Two strictly correlated electrons in a double dot

In the continuous plane, the density ρ is a sum of normalized Gaussians ∝ exp(−a|r − R|²) with centres R on the z axis: weight 1 with a = 1 at z = 0 and weight 1 with a = 2 at z = 1.5. At distance d the two electrons repel with 1/d. V is the least mean repulsion of any plan, a joint distribution of their positions with density ρ.

Bounds on V are rounded outwards (lower ones down, upper ones up). Percentages come from the printed numbers.

Let s be the distance from the z axis. Each electron has ⟨z⟩ = 0.75, a variance of 0.938 in z, and ⟨s²⟩ = 0.375. The mean d² is at most 4(0.938 + 0.375), which would need a fixed centre of mass. As 1/d is falling and convex in d², V ≥ 0.436, which misses by 12% of V (in percentages, the best upper bound below stands for V). Independent electrons would repel by 1.15 (uncertified).

Putting them on opposite sides of the axis keeps ρ and maximizes d² = (z − z′)² + (s + s′)², which leaves a transport problem in the half-plane of (z, s). On a mesh, a plan that pairs cells gives an upper bound. A bilinear Kantorovich potential with u(r) + u(r′) ≤ 1/d everywhere gives V ≥ ∫ρu. Both allow for the curvature of 1/d, at most 2/d³, inside the cells, and for the density beyond the mesh.
cells | V ≥ | V ≤ | gap/V | time
18×6 | 0.443 | 0.504 | 12% | 0.1 s
30×10 | 0.4839 | 0.4972 | 2.7% | 0.3 s
48×16 | 0.4915 | 0.4954 | 0.79% | 2 s
72×24 | 0.49328 | 0.49476 | 0.30% | 16 s
108×36 | 0.49388 | 0.49451 | 0.13% | 170 s

Moving the dots, with their shapes fixed (72×24 cells):
centres | V ≥ | V ≤
0, 0.375 | 0.6508 | 0.6536
0, 0.75 | 0.6096 | 0.6120
0, 2.25 | 0.3866 | 0.3876

The rest is uncertified, from the finest mesh. For an electron at a given z, the table has the density per unit length, the mean number to its left, its partner's mean position and distance, u on and off the axis, and half the Hartree potential on the axis, which an independent partner would give. Only the potentials' slopes are comparable.
z | per length | number to the left | partner's z | distance | u, s = 0 | u, s = 0.5 | ½v_H
−1 | 0.21 | 0.08 | 1.2 | 2.3 | 0.033 | 0.019 | 0.78
−0.5 | 0.44 | 0.24 | 1.4 | 2.1 | 0.138 | 0.117 | 1.04
0 | 0.57 | 0.50 | 1.7 | 2.0 | 0.260 | 0.228 | 1.25
0.5 | 0.55 | 0.78 | 1.8 | 1.9 | 0.397 | 0.341 | 1.37
1 | 0.69 | 1.08 | −0.2 | 2.2 | 0.455 | 0.395 | 1.56
1.5 | 0.86 | 1.48 | −0.2 | 2.0 | 0.360 | 0.321 | 1.64
2 | 0.49 | 1.84 | 0.3 | 1.9 | 0.240 | 0.207 | 1.26

The plan has a correlation coefficient of −0.57 along the axis and −0.69 across it. Its mean d² is 4.208, against the limit of 5.25, and d has mean 2.041 and spread 0.21. With 0.92 electrons below z = 0.75, both lie on one side of it with probability 0.08; the least possible is 0.08, and independence gives 0.50.